Ising wheel of seven spins with a mode that stretches one bond and shortens another

With Pauli matrices X, Y, Z, and no cut-off on the quanta, whose energy is the unit,
H = h + a†a + gV(a + a†), g = 0.5,
h = 0.5(X₁ + X₂ + X₃ + X₄ + X₅ + X₆ + X₇) − 0.25(Z₁Z₂ + Z₁Z₃ + Z₁Z₄ + Z₁Z₅ + Z₁Z₆ + Z₁Z₇ + Z₂Z₃ + Z₂Z₇ + Z₃Z₄ + Z₄Z₅ + Z₅Z₆ + Z₆Z₇),
V = Z₁Z₂ − Z₃Z₄.
Enclose the lowest energy E.

Bounds are rounded outwards (lower ones down, upper ones up). Gaps come from the printed numbers.

h has the lowest level −4.161. With |A|² = A†A, dropping |a + gV|² leaves h − 0.25V² ≥ −4.570, where
V² = 2 − 2Z₁Z₂Z₃Z₄.
The bound ignores the commutators
C = [h, V] = −i(Y₁Z₂ + Z₁Y₂ − Y₃Z₄ − Z₃Y₄),
D = [V, C] = −2(X₁ + X₂ + X₃ + X₄),
C†C = 4 + 2(X₁X₂ + X₃X₄) − 2(Y₁Z₂Y₃Z₄ + Y₁Z₂Z₃Y₄ + Z₁Y₂Y₃Z₄ + Z₁Y₂Z₃Y₄).

Eigenstates have ⟨[H, Va]⟩ = ⟨(C − V)a − gV²⟩ = 0. Adding cg times this and its adjoint turns the square into |a + g(1 − c)V − gcC|², and leaves h − g²[(1 + c²)V² − c(1 − c)D + c²C†C]. Its lowest level, a lower bound on E for any c, is at least −4.446 at c = 0.1, −4.411 at 0.15, −4.394 at 0.2, −4.394 at 0.25 and −4.412 at 0.3 (near the best of eleven values tried, 60 ms in all). For c = 0.2 the operator is
h − 0.26V² + 0.04D − 0.01C†C = −0.56 + 0.42(X₁ + X₂ + X₃ + X₄) + 0.5(X₅ + X₆ + X₇) − 0.02(X₁X₂ + X₃X₄) − 0.25(Z₁Z₂ + Z₁Z₃ + Z₁Z₄ + Z₁Z₅ + Z₁Z₆ + Z₁Z₇ + Z₂Z₃ + Z₂Z₇ + Z₃Z₄ + Z₄Z₅ + Z₅Z₆ + Z₆Z₇) + 0.02(Y₁Z₂Y₃Z₄ + Y₁Z₂Z₃Y₄ + Z₁Y₂Y₃Z₄ + Z₁Y₂Z₃Y₄) + 0.52Z₁Z₂Z₃Z₄.

The adiabatic bound works with the coordinate q = (a + a†)/2 instead. The zero-point energy of an oscillator of frequency κ gives a†a ≥ (1 − κ²)q² − (1 − κ)/2, and what is left can be minimized at each q. The lowest level of h + qV is concave in q, so it lies above its chords, and its slope is at most 2 in size. At q = −1.2, −1, …, 1.2 it is at least −5.161, −4.877, −4.631, −4.433, −4.29, −4.201, −4.162, −4.17, −4.231, −4.351, −4.535, −4.779, −5.068. With κ = 0.55 the worst piece is −2.761 + 2q + 0.6975q² − 0.225, at q ≈ −1.434, so E ≥ −4.420. A finer and wider grid gives −4.409 at κ = 0.55, and a coherent state at q = −0.1 gives E ≤ −4.164.

Ritz gives −4.267 with 1 quantum, −4.2929 with 2 and −4.30071 with 4. From below, E ≥ x if every 128×128 pivot Fₙ = h + n − x − (n + 1)g²VFₙ₊₁⁻¹V is positive, where a completed square shows Fₙ ≥ n/2 for large n. With that and Ritz at 17 quanta, E is in [−4.3009776, −4.3009775] (0.3 s). Relative to the shift from h's level (≈ 0.140) the gaps are 192% (square), 66% (commutator) and 77% (adiabatic).

uncertified means | h | V² | D | C†C
lowest level at c = 0 | −4.06 | 2.04 | 6.44 | 5.68
at c = 0.2 | −4.08 | 1.94 | 6.16 | 5.58
Ritz state, with ⟨a†a⟩ ≈ 0.11 | −4.01 | 1.74 | 5.59 | 6.54

As g varies, with the lower bounds on the left:
g | square | commutator (c) | adiabatic (κ) | E | coherent state
0.125 | −4.181 | −4.172 (0.2) | −4.181 (0.97) | [−4.168, −4.167] | −4.161
0.25 | −4.245 | −4.207 (0.2) | −4.221 (0.9) | [−4.189, −4.188] | −4.161
0.375 | −4.367 | −4.274 (0.2) | −4.295 (0.75) | [−4.228, −4.227] | −4.162
0.5 | −4.570 | −4.394 (0.2) | −4.409 (0.55) | [−4.301, −4.300] | −4.164
0.75 | −5.346 | −4.983 (0.2) | −5.200 (0.15) | [−4.811, −4.810] | −4.731
1 | −6.749 | −6.447 (0.1) | −6.810 (0.05) | [−6.338, −6.337] | −6.322